A one-dimensional complex A₂BC with contact forces

The real line holds two bosons A of mass 2 and charge −1, one particle B of mass 1 and charge −1 and one particle C of mass 1 and charge 6. H = Σpᵢ²/2mᵢ + Σgᵢⱼδ(xᵢ − xⱼ) over six pairs (ħ = 1), with the charges' products g(AA) = 1, g(AB) = 1, g(AC) = −6 and g(BC) = −6. Is A₂BC stable, and where is the bottom E of its spectrum?

Decimal bounds, including those on the margin of stability, are rounded outwards (lower ones down, upper ones up). Percentages come from the printed bounds.

A pair of reduced mass μ has the cusp exp(−κ|x|), with κ = −μg: κ(AA) = −1 × 1 = −1, κ(AB) = −1 × 2/3 = −2/3, κ(AC) = 6 × 2/3 = 4 and κ(BC) = 6 × 1/2 = 3. So AC is bound at −½ × 4 × 6 = −12 and BC is bound at −½ × 3 × 6 = −9.

Hall–Post: the internal kinetic energy is the sum of the pairs' relative ones with weights (mᵢ + mⱼ)/6, and each weight divides that pair's energy. Dropping the AA and AB repulsion leaves E ≥ −2 × 12/(1/2) − 9/(1/3) = −75.

Barta: E is at least the least Hψ/ψ of any positive ψ. The product ψ of the six cusps cancels every δ, and decays in each gap at the rate a = Σκ of the pairs spanning it. With vᵢ = −∂ᵢ ln ψ/mᵢ, the six orderings up to reflection have
ordering | a | v | Hψ/ψ = −Σ½mv² | probability, rounded to sum to 1
AABC | 7/3, 20/3, 11 | −7/6, −13/6, −13/3, 11 | −49/36 − 169/36 − 169/18 − 121/2 = −1367/18 | 0.0404
AACB | 7/3, 20/3, 5/3 | −7/6, −13/6, 5, 5/3 | −49/36 − 169/36 − 25/2 − 25/18 = −359/18 | 0.2668
ABAC | 7/3, 16/3, 11 | −7/6, −3, −17/6, 11 | −49/36 − 9/2 − 289/36 − 121/2 = −1339/18 | 0.0505
ABCA | 7/3, 16/3, 7/3 | −7/6, −3, 3, 7/6 | −49/36 − 9/2 − 9/2 − 49/36 = −211/18 | 0.2382
ACAB | 7/3, 16/3, 5/3 | −7/6, −3, 11/6, 5/3 | −49/36 − 9/2 − 121/36 − 25/18 = −191/18 | 0.3334
BAAC | 5/3, 16/3, 11 | −5/3, −11/6, −17/6, 11 | −25/18 − 121/36 − 289/36 − 121/2 = −1319/18 | 0.0707
The least value, in AABC, proves E ≥ −1367/18 ≥ −75.9445. The probabilities go as 1/Πa, and averaging with their unrounded values gives E ≤ −61469/2598 ≤ −23.6601.

The v need not be a gradient. Squaring ∂ᵢ + mᵢvᵢ proves E ≥ −max Σ½mv² whenever the separation speeds of two neighbours, before and after their exchange, add up to at least −2g: −2 for AA, −2 for AB, 12 for AC and 12 for BC. The optimum rounds to this, with v reversed and negated in mirror images.
ordering | v | Σ½mv²
AABC | −0.35, −1.35, −3.74, 7.13 | 34.35725
AACB | −1.86, −2.86, 4.16, 5.29 | 34.28405
ABAC | −0.63, −2.32, −1.93, 7.42 | 34.3412
ABCA | −2.5, −4.58, 1.42, 4.07 | 34.3113
ACAB | −4.08, −1.72, 3.26, 3.34 | 34.331
BAAC | −0.85, −1.16, −2.16, 7.48 | 34.34765
In BAAC, for instance, BA has −0.31 − 1.69 = −2 with ABAC, AA has 2 × (−1) = −2 and AC has 9.64 + 2.36 = 12 with BACA. Hence E ≥ −34.35725.

For an upper bound, let the rate in a gap depend freely on the two groups that it separates: a = 4.7 for A–ABC, 3.2 for B–A₂C, 9 for C–A₂B, 7.7 for A₂–BC and 7.1 for AB–AC.
ordering | probability, rounded to sum to 1 | v | Σ½mv² | contacts Σga
AABC | 0.0861 | −2.35, −1.5, −1.3, 9 | 49.12 | 4.7 + 7.7 − 54 = −41.6
AACB | 0.2421 | −2.35, −1.5, 4.5, 3.2 | 23.02 | 4.7 − 46.2 − 19.2 = −60.7
ABAC | 0.0933 | −2.35, −2.4, −0.95, 9 | 49.81 | 4.7 + 7.1 − 54 = −42.2
ABCA | 0.1788 | −2.35, −2.4, 2.4, 2.35 | 16.81 | 4.7 − 42.6 − 28.2 = −66.1
ACAB | 0.2626 | −2.35, −2.4, 1.95, 3.2 | 17.33 | −28.2 − 42.6 + 3.2 = −67.6
BAAC | 0.1371 | −3.2, −1.95, −0.95, 9 | 50.33 | 3.2 + 7.1 − 54 = −43.7
The unrounded entries give E ≤ −28.8706, and sums of 3, 8 and 24 such functions, with identical particles told apart and then symmetrized, give −29.4884, −30.1037 and −30.3122 (1.4 s).

Against E ≤ −30.3122, relative gaps are 147% for Hall–Post, 151% for Barta and 13% for the unrounded v, whose bound is −34.3280 (50 ms). Dropping the AA repulsion lowers that to −36.176. Dropping the AB repulsion lowers that to −37.554. Uncertified, the optimum's multipliers (and the trial state) give probability 0.188 (0.245) to ACAB, 0.196 (0.228) to AACB and 0.205 (0.161) to BAAC, the trial state's three likeliest orderings, while ⟨δ⟩ is 1.48 (2.30) for AA, 1.30 (1.82) for AB, 4.42 (4.08) for AC and 3.29 (2.93) for BC.

The same bound on the fragments gives thresholds of at least −25.6036 for B + A₂C, at least −21.4491 for A + ABC, −12 for AB + AC, −9 for A₂ + BC and 0 for C + A₂B. So A₂BC is stable, by at least 4.7086, or about 16% of |E|.